Smearing bounds for an electron gas in three bands

Point charges Z fill space on a rigid background of charge density −3/(4πr_s³), with Coulomb forces, in Hartree units. We bound the ground-state energy per particle, ε, at r_s = 0.6, 3, 15 and 30.

Species | Fixed share | Z | Principal masses | Statistics
A | 0.2 | 1 | 1 | Fermi, twelve flavours
B | 0.2 | 1 | 2, 2, 40 | Fermi, two flavours
C | 0.6 | 1 | 3 | Fermi, six flavours

Bounds are rounded outwards (lower ones down, upper ones up) unless marked ≈, and each species' trial energy is rounded up. Gaps come from the printed numbers.

Following Lieb and Narnhofer, smear each charge over a radius R, with a share Q(y) of it within yR. By Newton's theorem that lowers the repulsion, and with the self-energies Z²α/R added the electrostatic energy is positive. Here α = (1 + ∫₀¹Q²/y² dy)/2. The background costs ZβR²/(2r_s³) more, with β = ∫₀¹y² dQ. The best R = r_s∛(Zα/β) bounds the potential energy by −cZ^(5/3)/r_s, where c = (3/2)∛(α²β).

(a) The density ∝ (1 + 2y²)(1 − y³) has Q = (20/19)y³ + (24/19)y⁵ − (10/19)y⁶ − (15/19)y⁸, so Q²/y² = (400/361)y⁴ + (960/361)y⁶ − (400/361)y⁷ + (576/361)y⁸ − (1080/361)y⁹ + (100/361)y¹⁰ − (720/361)y¹¹ + (300/361)y¹² + (225/361)y¹⁴. Then 2α = 1 + 80/361 + 960/2527 − 50/361 + 64/361 − 108/361 + 100/3971 − 60/361 + 300/4693 + 15/361 = 471782/361361, and β = 12/19 + 120/133 − 15/38 − 12/19 = 135/266. So ∛(α/β) = 1.088 and c ≤ 0.9004.

(b) The density ∝ (1 + y)(1 − y⁶) has Q = (60/67)y³ + (45/67)y⁴ − (20/67)y⁹ − (18/67)y¹⁰, so Q²/y² = (3600/4489)y⁴ + (5400/4489)y⁵ + (2025/4489)y⁶ − (2400/4489)y¹⁰ − (3960/4489)y¹¹ − (1620/4489)y¹² + (400/4489)y¹⁶ + (720/4489)y¹⁷ + (324/4489)y¹⁸. Then 2α = 1 + 720/4489 + 900/4489 + 2025/31423 − 2400/49379 − 330/4489 − 1620/58357 + 400/76313 + 40/4489 + 324/85291 = 28018450/21662641, and β = 36/67 + 30/67 − 180/737 − 15/67 = 381/737. So ∛(α/β) = 1.077 and c ≤ 0.9003.

(c) The density ∝ y²(1 + 2y)(1 − y)² has Q = (28/3)y⁵ − 20y⁷ + (35/3)y⁸, so Q²/y² = (784/9)y⁸ − (1120/3)y¹⁰ + (1960/9)y¹¹ + 400y¹² − (1400/3)y¹³ + (1225/9)y¹⁴. Then 2α = 1 + 784/81 − 1120/33 + 490/27 + 400/13 − 100/3 + 245/27 = 16190/11583, and β = 20/3 − 140/9 + 28/3 = 4/9. So ∛(α/β) = 1.163 and c ≤ 0.9015.

The uniform ball has α = β = 3/5 and c = 9/10, the best of these. Ideal Fermi seas, with the masses' geometric mean, bound the kinetic energy by (0.2 × 0.11444 + 0.2 × 0.069608 + 0.6 × 0.12596)/r_s² ≈ 0.11239/r_s². From above, fermions take the best of a Fermi sea, a polarized one and a polarized determinant of Gaussians on a bcc lattice. The species are either mixed but independent, or apart in neutral domains, and the table has each one's energy per particle.

r_s | 0.6 | 3 | 15 | 30
ε ≥, (a) | −1.189 | −0.2877 | −0.05953 | −0.02989
ε ≥, (b) | −1.189 | −0.2877 | −0.05953 | −0.02989
ε ≥, (c) | −1.191 | −0.2881 | −0.05961 | −0.02993
ε ≥, uniform balls | −1.188 | −0.2876 | −0.05951 | −0.02988
A mixed | 0.073 (sea) | −0.0458 (polarized) | −0.02338 (crystal) | −0.01336 (crystal)
B mixed | −0.180 (sea) | −0.0996 (crystal) | −0.02816 (crystal) | −0.01507 (crystal)
C mixed | −0.096 (sea) | −0.1238 (crystal) | −0.03877 (crystal) | −0.02109 (crystal)
ε ≤, mixed | −0.079 | −0.1033 | −0.03357 | −0.01834
A apart | 0.510 (sea) | −0.0468 (sea) | −0.03405 (crystal) | −0.02074 (crystal)
B apart | −0.074 (sea) | −0.1308 (crystal) | −0.04464 (crystal) | −0.02452 (crystal)
C apart | −0.037 (sea) | −0.1330 (crystal) | −0.04482 (crystal) | −0.02459 (crystal)
ε ≤, apart | 0.065 | −0.1153 | −0.04263 | −0.02380
best gap/(0.9/r_s) | 74% | 57% | 28% | 20%